Choosing moments to bound the energy of a star with 5 arms in the Hubbard model

The six sites have one orbital each, and the five bonds are 1–2, 1–3, 1–4, 1–5 and 1–6. The Hamiltonian is H = −t Σ hᵢⱼ + U Σ nᵢ↑nᵢ↓, where hᵢⱼ = Σσ (c†ᵢσ cⱼσ + h.c.) hops along a bond. Here t = 1 and U = 2, so energies are in units of t.

E₀ is the lowest energy of this finite lattice model with five electrons. Which of 11 families of constraints raise a lower bound on it most cheaply?

Bounds are rounded outwards (lower ones down, upper ones up). Unless stated otherwise, gaps and percentages come from the printed numbers.

The one-electron levels are ±2.236 and 0 (four times), so five free electrons leave an open shell, with three in the four orbitals at 0, at a total of −4.47. With the interaction, the best determinant found gives E₀ ≤ −3.4702, and a Lanczos vector of spin 1/2 over 300 determinants gives E₀ ≤ −3.5965. Their difference, 0.1263, serves as the correlation energy.

A ground state chosen with total Sᶻ = ½ makes the matrix ⟨A†B⟩ positive semidefinite for A, B in any list of operators, and has ⟨A†(Σnᵢ − 5)⟩ = ⟨A†(Sᶻ − ½)⟩ = 0, so the least ⟨H⟩ under these conditions is a lower bound. The first list has 1, cᵢσ, nᵢ, nᵢ↑nᵢ↓, cᵢ↑cᵢ↓, the spins Sᵢ and their adjoints. Operators that lead to an impossible sector are set to annihilate the state. Averaging over the 120 permutations of the sites that preserve H leaves 29 unknown moments, and the bound is −4.4722, which up to rounding is no better than dropping the interaction. No state has the optimal moments found. They make site 1 empty, single and double with probabilities p₀ = 0.0002, p₁ = 0.9998 and p₂ = 0.0000, for which Cauchy–Schwarz limits √(⟨h₁₂⟩² + ⟨h₁₃⟩² + ⟨h₁₄⟩² + ⟨h₁₅⟩² + ⟨h₁₆⟩²) to √(8p₁)(√p₀ + √p₂) = 0.04, yet they have √(0.894² + 0.894² + 0.894² + 0.894² + 0.894²) = 2.00.

At site 1 the equations of motion are
  [c₁↑, H] = −c₂↑ − c₃↑ − c₄↑ − c₅↑ − c₆↑ + 2n₁↓c₁↑,
  [n₁↓c₁↑, H] = 2n₁↓c₁↑ − (n₁↓c₂↑ − S⁻₁c₂↓ + c†₂↓c₁↑c₁↓) − (n₁↓c₃↑ − S⁻₁c₃↓ + c†₃↓c₁↑c₁↓) − (n₁↓c₄↑ − S⁻₁c₄↓ + c†₄↓c₁↑c₁↓) − (n₁↓c₅↑ − S⁻₁c₅↓ + c†₅↓c₁↑c₁↓) − (n₁↓c₆↑ − S⁻₁c₆↓ + c†₆↓c₁↑c₁↓).
They suggest some of these 11 candidates, each taken together with adjoints, spin-rotated images and i ↔ j:
- Hubbard operators: nᵢ↓cᵢ↑ on the 6 sites
- bond hops: c†ᵢσ cⱼσ′ on the 5 bonds
- bond pairs: cᵢσ cⱼσ′ on the 5 bonds
- spin-dressed electrons: Sᶻᵢcⱼ↑ + S⁻ᵢcⱼ↓ on the 5 bonds
- charge-dressed electrons: nᵢcⱼ↑ on the 5 bonds
- exchange operators: Sᵢ·Sⱼ on the 5 bonds
- spin-dressed Hubbard operators: Sᶻᵢ(nⱼ↓ − ½)cⱼ↑ + S⁻ᵢ(nⱼ↑ − ½)cⱼ↓ on the 5 bonds
- distant spin dressings: Sᶻᵢcₖ↑ + S⁻ᵢcₖ↓ on the 10 pairs i, k two bonds apart
- distant pairs: cᵢσ cₖσ′ on the 10 pairs i, k two bonds apart
- three-site density matrices: ρ ⪰ 0 on the 10 connected triples
- four-site density matrices: ρ ⪰ 0 on the 10 connected sets of four

Each round tries every candidate left. The table gives the share of the remaining gap that it closes, and in brackets the moments that it adds. Of those that close at least 2% and a third of the round's largest share, the best per added moment is kept. A row ends when its family is kept. We stop after six rounds. Figures for sets whose bounds aren't printed use unrounded values.

candidate | round 1 | round 2 | round 3 | round 4 | round 5 | round 6
Hubbard operators | 73% (10)
bond hops | 38% (18) | 28% (14) | 33% (9) | 19% (6) | 3% (4) | 10% (4)
bond pairs | 29% (11) | 45% (7)
spin-dressed electrons | 0% (17) | 72% (15) | 68% (13)
charge-dressed electrons | 44% (16) | 9% (14) | 2% (12) | 26% (13) | 18% (15) | 25% (18)
exchange operators | 0% (4) | 0% (4) | 0% (4) | 0% (4) | 0% (2) | 0.3% (0)
spin-dressed Hubbard operators | 0% (20) | 2% (15) | 11% (15) | 15% (13) | 23% (17)
distant spin dressings | 0% (16) | 59% (15) | 29% (15) | 60% (22)
distant pairs | 0% (10) | 0% (8) | 7% (16) | 17% (13) | 0% (11) | 0% (11)
three-site density matrices | 58% (106) | 58% (96) | 35% (89) | 46% (76) | 27% (69) | 59% (56)
four-site density matrices | 64% (494) | 74% (484) | 57% (477) | 50% (464) | 32% (444) | 60% (427)

round | added | moments | largest block | seconds for the kept set | E₀ ≥ | gap/correlation energy
1 | Hubbard operators | 39 | 8 | 0.04 | −3.8360 | 190%
2 | bond pairs | 46 | 8 | 0.06 | −3.7290 | 105%
3 | spin-dressed electrons | 59 | 10 | 0.1 | −3.6387 | 33%
4 | distant spin dressings | 81 | 15 | 0.1 | −3.6133 | 13%
5 | spin-dressed Hubbard operators | 98 | 19 | 0.1 | −3.6094 | 10%
6 | charge-dressed electrons | 116 | 22 | 0.2 | −3.6062 | 7.7%

The spin-dressed electrons work together with the Hubbard operators: they raise the bound by under 0.001 in round 1, but by 0.172 in round 2. Once the distant spin dressings are in, the gain from three-site density matrices falls from 0.019 to 0.005. Leaving one family out of the final set multiplies its gap by 29 (Hubbard operators), 1.00 (bond pairs), 5.6 (spin-dressed electrons), 3.1 (distant spin dressings), 1.41 (spin-dressed Hubbard operators) and 1.33 (charge-dressed electrons).

Here are some uncertified moments of the optima found, beside the symmetry-averaged trial state's. Some spin correlations are left out.

moment | round 1 | round 2 | round 6 | trial state
⟨n₁⟩ | 0.867 | 0.872 | 0.886 | 0.886
⟨n₂⟩ | 0.827 | 0.826 | 0.823 | 0.823
⟨n₁↑n₁↓⟩ | 0.157 | 0.155 | 0.162 | 0.164
⟨n₂↑n₂↓⟩ | 0.018 | 0.024 | 0.028 | 0.028
⟨h₁₂⟩ | 0.865 | 0.855 | 0.843 | 0.841
⟨S₁·S₂⟩ | – | – | −0.087 | −0.087

The mean occupations per one-electron orbital, each rounded on its own, are:

level | round 1 | round 2 | round 6 | trial state
−2.236 | 1.947 | 1.924 | 1.898 | 1.894
0.000 | 0.760 | 0.766 | 0.772 | 0.773
2.236 | 0.012 | 0.012 | 0.014 | 0.013

With the multipliers checked in interval arithmetic, the families kept give −3.6062 ≤ E₀ ≤ −3.5965. For other values of U, here is the bracket with the first list and Hubbard operators, and the share of it that one more family closes.

U | −8 | −2 | 1 | 4 | 8 | 16
E₀ ≤ | −18.768 | −7.596 | −3.960 | −3.152 | −2.768 | −2.520
E₀ ≥ | −19.161 | −7.836 | −4.119 | −3.465 | −3.161 | −3.013
bond hops | 37% | 45% | 25% | 33% | 36% | 23%
bond pairs | 0% | 0% | 46% | 46% | 30% | 18%
spin-dressed electrons | 36% | 12% | 68% | 80% | 90% | 91%
charge-dressed electrons | 68% | 35% | 11% | 16% | 42% | 65%
exchange operators | 0% | 0% | 0% | 0% | 0% | 0%
spin-dressed Hubbard operators | 23% | 2% | 1% | 19% | 62% | 82%
distant spin dressings | 3% | 5% | 56% | 59% | 44% | 25%
distant pairs | 0% | 0% | 0% | 0% | 0% | 0%
three-site density matrices | 78% | 58% | 59% | 63% | 78% | 91%
four-site density matrices | 86% | 74% | 71% | 78% | 86% | 94%